Bound states of a waveguide dead end with one lead

· A B C · · ·
· D E F G · ↑
· · H I J K L
M N O P · Q ·
· · R · · · ·

The lettered columns are 2, 3, 2, 2, 3, 2 and 3 wide, and the rows, from the top, 3, 2, 2, 3 and 3 high. The arrow continues its row or column to infinity. With hard walls, bound the eigenvalues λₙ of −∇² below the continuum.

Bounds are rounded outwards (lower ones down, upper ones up). Gaps and binding energies come from the printed numbers.

The lead is 3 wide, so the continuum's edge is π²/9 = 1.096623. Hersch's method gives each shared border its own number p, and adds p∫ψ² over that border to the energy on one side and −p∫ψ² on the other, which changes nothing in total. Each piece then separates into intervals with these Robin coefficients at their ends (∞ at walls), and λ₁ is at least the lowest piece's level. The table gives each interval's two coefficients and its ground state, with rounded constants and coordinates measured within the piece, and adds up the exact levels, each rounded down.

piece | x ends: ground state | y ends: ground state | level ≥
A | (∞, −0.22): sin(0.325x) | (0.01, ∞): sin(0.530(3−y)) | 0.105 + 0.280 = 0.385
B | (0.22, 0.15): cos(0.416x − 0.49) | (−0.09, ∞): sin(0.459(3−y)) | 0.173 + 0.210 = 0.383
C | (−0.15, ∞): sin(0.676(2−x)) | (−0.4, ∞): sinh(0.263(3−y)) | 0.457 − 0.070 = 0.387
D | (∞, −0.53): sinh(0.471x) | (∞, −0.01): sin(0.779y) | −0.222 + 0.606 = 0.384
E | (0.53, 0.01): cos(0.447x − 0.87) | (0.32, 0.09): cos(0.426y − 0.64) | 0.199 + 0.181 = 0.380
F | (−0.01, 0.54): cos(0.435x + 0.023) | (0.06, 0.4): cos(0.438y − 0.14) | 0.189 + 0.191 = 0.380
G | (−0.54, ∞): sinh(0.484(3−x)) | (0, ∞): cos(πy/4) | −0.235 + 0.616 = 0.381
H | (∞, −0.07): sin(0.738x) | (0.11, −0.32): cosh(0.402y + 0.28) | 0.544 − 0.162 = 0.382
I | (0.07, 0.5): cos(0.477x − 0.15) | (0.53, −0.06): cos(0.391y − 0.93) | 0.227 + 0.153 = 0.380
J | (−0.5, 1.04): sinh(0.480(3−x) + 0.50) | (∞, 0): sin(πy/4) | −0.231 + 0.616 = 0.385
K | (−1.04, 0.92): cosh(1.04(2−x) + 1.4) | (1.44, ∞): sin(1.22(2−y)) | −1.086 + 1.487 = 0.401
L | (−0.92, ∞): sinh(0.912(3−x)) | (∞, 0.84): sin(1.11y) | −0.833 + 1.230 = 0.397
M | (∞, −0.9): sinh(0.839x) | (∞, ∞): sin(πy/3) | −0.705 + 1.096 = 0.391
N | (0.9, −0.84): sinh(0.840x + 1.7) | (∞, ∞): sin(πy/3) | −0.705 + 1.096 = 0.391
O | (0.84, 0.01): sin(0.519x + 0.55) | (1.44, −0.11): sin(0.342y + 0.23) | 0.268 + 0.117 = 0.385
P | (−0.01, ∞): sin(0.779(2−x)) | (∞, −0.53): sinh(0.471y) | 0.606 − 0.222 = 0.384
Q | (∞, ∞): sin(πx/2) | (∞, −1.44): sinh(1.44y) | 2.467 − 2.073 = 0.394
R | (∞, ∞): sin(πx/2) | (∞, −1.44): sinh(1.44y) | 2.467 − 2.073 = 0.394

The lead at L, with p = −0.84, has π²/9 − 0.84² ≥ 0.391. So λ₁ ≥ 0.380.

Cutting off a lead 1.5 widths down with a Robin wall of coefficient κ leaves a tail that costs at least its threshold minus κ². So λₙ is at least the smaller of that and the cut region's n-th level, which finite elements bound by Lehmann–Goerisch. The same functions, with tails that decay at the rate κ, give upper bounds. Binding is the edge minus the upper bound.

n | κ | lower | upper | binding/edge | gap/binding
1 | 0.8196 | 0.424701 | 0.424707 | 61.3% | 0.00089%
2 | 0.6482 | 0.676344 | 0.676352 | 38.3% | 0.0019%
3 | 0.4487 | 0.895178 | 0.895193 | 18.4% | 0.0074%

Neumann cuts at the arrows' tails leave level 4 at or above 1.185, so exactly three levels lie below the edge. The maps give the trial probabilities in percent (uncertified), with the sign of ψ, or ± where both signs matter.

n = 1, with under 1% in the lead:
 ·  7 15  6  ·  ·  ·
 ·  4 19 18  3  ·  ·
 ·  ·  7 13  3 <1 <1
<1 <1  3  2  · <1  ·
 ·  · <1  ·  ·  ·  ·

n = 2, with under 1% in the lead:
  · +16 +16  +3   ·   ·   ·
  ·  +6  +5  ±3  −2   ·   ·
  ·   ·  −7 −13  −4  <1  <1
 <1  −2 −14  −9   ·  <1   ·
  ·   ·  <1   ·   ·   ·   ·

n = 3, with under 1% in the lead:
  ·  +7  +2  −1   ·   ·   ·
  ·  +2  ±1 −10 −10   ·   ·
  ·   ·  +2  ±5  −9  <1  <1
 <1  +9 +31 +10   ·  <1   ·
  ·   ·  +1   ·   ·   ·   ·